TE gap above band 1 of a hexagonal photonic crystal of round holes, with plane group p6mm

Light in the plane of an infinite crystal obeys −∇·(∇H/ε) = (2πν)² H, for the field perpendicular to the plane, where ν is 1 over the vacuum wavelength. The cell is spanned by two unit vectors 120° apart. With centres in fractional coordinates, ε = 1 in a disc of radius 0.46 centred at (0, 0); and ε = 12 elsewhere. Bound max ν₁(k) and min ν₂(k) over the Brillouin zone.

Bounds, including that on |k|, are rounded outwards (lower ones down, upper ones up). So are the percentages that bound gap/midgap, which come from the printed bounds on ν.

Wave vectors are listed in the reciprocal basis, so exp(2πi G·r) is periodic for integers G = (h, j), and |G|² = (4/3)[h² + hj + j²]. The discs fill f = π×0.46²/(√3/2) ≈ 0.7676 of the cell. So 1/ε has mean 0.7870 and Fourier coefficients (11/12) × f F S, where F = 2J₁(x)/x at x = 2π|G| × radius, and S is the mean of exp(−2πi G·r) over the centres. These are the first few, with each entry calculated from unrounded values:

G | G² | x | F | S | coefficient
(1, 0) | 4/3 | 3.34 | 0.123 | 1 | 0.0865
(1, 1) | 4 | 5.78 | −0.109 | 1 | −0.0764
(2, 0) | 16/3 | 6.67 | −0.031 | 1 | −0.0217
(2, 1) | 28/3 | 8.83 | 0.059 | 1 | 0.0417
(3, 0) | 12 | 10.01 | 0.008 | 1 | 0.0057
(2, 2) | 16 | 11.56 | −0.040 | 1 | −0.0281
(3, 1) | 52/3 | 12.03 | −0.037 | 1 | −0.0259

Write [g] for a function's matrix in the kept plane waves. Ritz's method, with [1/ε], gives upper bounds. By Cauchy–Schwarz, multiplication by a positive g is at least the operator that is [1/g]⁻¹ on those waves and 0 on the rest. Apply that to g = 1/ε − 1/c, with a constant c > 12. The omitted waves then decouple and see ε = c. So replacing [1/ε] by 1/c + [1/g]⁻¹ gives lower bounds, so long as each omitted wave has |k + G|² ≥ cν².

For example, at k = (1/2, 0) keep the two waves with |k + G|² = 1/3, the next having 1. The better standing wave puts 0.7676 − 0.0944 of its squared gradient in the discs, so ν₁² ≤ (1/3)×(0.6732/1 + 0.3268/12), or ν₁ ≤ 0.484. For ν = 0.221, c ≈ 20.47, and the replacement's smaller eigenvalue is 1/c + 1/(0.6732×1.0514 + 0.3268×29.001) ≈ 0.1470, at least ν²/|k|² ≈ 0.1465. So ν₁ ≥ 0.221 there.

Symmetry and time reversal leave 1/12 of the zone, a triangle with corners Γ = (0, 0), M = (1/2, 0) and K = (1/3, 1/3). There |k| ≤ 0.667, so c = (least omitted |G| − 0.667)²/0.74², rounded down, serves up to ν = 0.74. The usual inverse rule, [ε]⁻¹, is the limit c → ∞, which has no such guarantee. Where a coarse search puts the edges:

waves | next G² | c | ν₁ at K | ν₂ at M | ν₂ by the inverse rule | time
19 | 28/3 | 10.4 | ≤ 0.512, no lower bound | ≤ 0.536, no lower bound | 0.489 | 3 ms
61 | 76/3 | 34.8 | [0.306, 0.448] | [0.491, 0.531] | 0.498 | 10 ms
199 | 76 | 118 | [0.314, 0.367] | [0.500, 0.521] | 0.501 | 51 ms
595 | 676/3 | 375 | [0.316, 0.336] | [0.503, 0.516] | 0.504 | 0.5 s

With 595 waves, the symmetry points and corners have:

k | vacuum ν² | ν₁ | ν₂
Γ | 0, 4/3 (×6) | [0.000, 0.001] | [0.698, 0.741]
M | 1/3 (×2) | [0.289, 0.307] | [0.503, 0.516]
K | 4/9 (×3) | [0.316, 0.336] | [0.540, 0.556]

The quadratic form is convex in k. So on a triangle, the top Ritz value in the centre's lowest state is greatest at a corner, and bounds ν₁ from above. Five triangles give ν₁ ≤ 0.390:

corners | its ν there
Γ, (1/4, 0), (1/6, 1/6) | 0.124, 0.201, 0.236
(1/6, 1/6), (1/3, 1/12), (1/4, 1/4) | 0.230, 0.282, 0.314
(1/4, 0), M, (1/6, 1/6) | 0.208, 0.376, 0.240
(1/4, 1/4), (1/3, 1/12), K | 0.307, 0.305, 0.381
(1/3, 1/12), M, K | 0.304, 0.333, 0.390

For ν₂, take the lower-bound form, replace it by its tangent in k at the centre, and add a large penalty, of rank one, on its own lowest state there. The least eigenvalue is then at most ν₂², and concave in k, so it's least at a corner. Five triangles give ν₂ ≥ 0.467:

corners | its ν there
Γ, (1/4, 0), (1/6, 1/6) | 0.693, 0.597, 0.582
(1/6, 1/6), M, K | 0.556, 0.467, 0.485
(1/4, 0), (1/3, 1/12), (1/6, 1/6) | 0.600, 0.529, 0.594
(1/4, 0), (3/8, 0), (1/3, 1/12) | 0.596, 0.534, 0.534
(3/8, 0), M, (1/3, 1/12) | 0.533, 0.484, 0.534

Now bisect the worst cell repeatedly, each half keeping its parent's bound if that is better.

triangles | max ν₁ ≤ | min ν₂ ≥ | gap/midgap ≥ | time
1 + 1 | 0.450 | 0.408 | not proved | 0.3 s
5 + 5 | 0.390 | 0.467 | 17.9% | 1.7 s
20 + 20 | 0.337 | 0.503 | 39.5% | 6.8 s

So 0.337 < ν < 0.503 has no TE mode. Conversely ν₁ ≥ 0.316 at K and ν₂ ≤ 0.516 at M, which encloses both edges and limits the ratio to 48.1%. Before rounding, the cutoff's uncertainty in those two levels makes up 96% of the enclosures' combined width. Those two Ritz states hold 76% and 11% of their electric energy where ε = 12.

With 301 waves and other sizes:

radius | max ν₁ | min ν₂
0.385 | [0.235, 0.244] | [0.377, 0.398]
0.435 | [0.276, 0.295] | [0.462, 0.484]
0.485 | [0.390, 0.494] | [0.531, 0.544]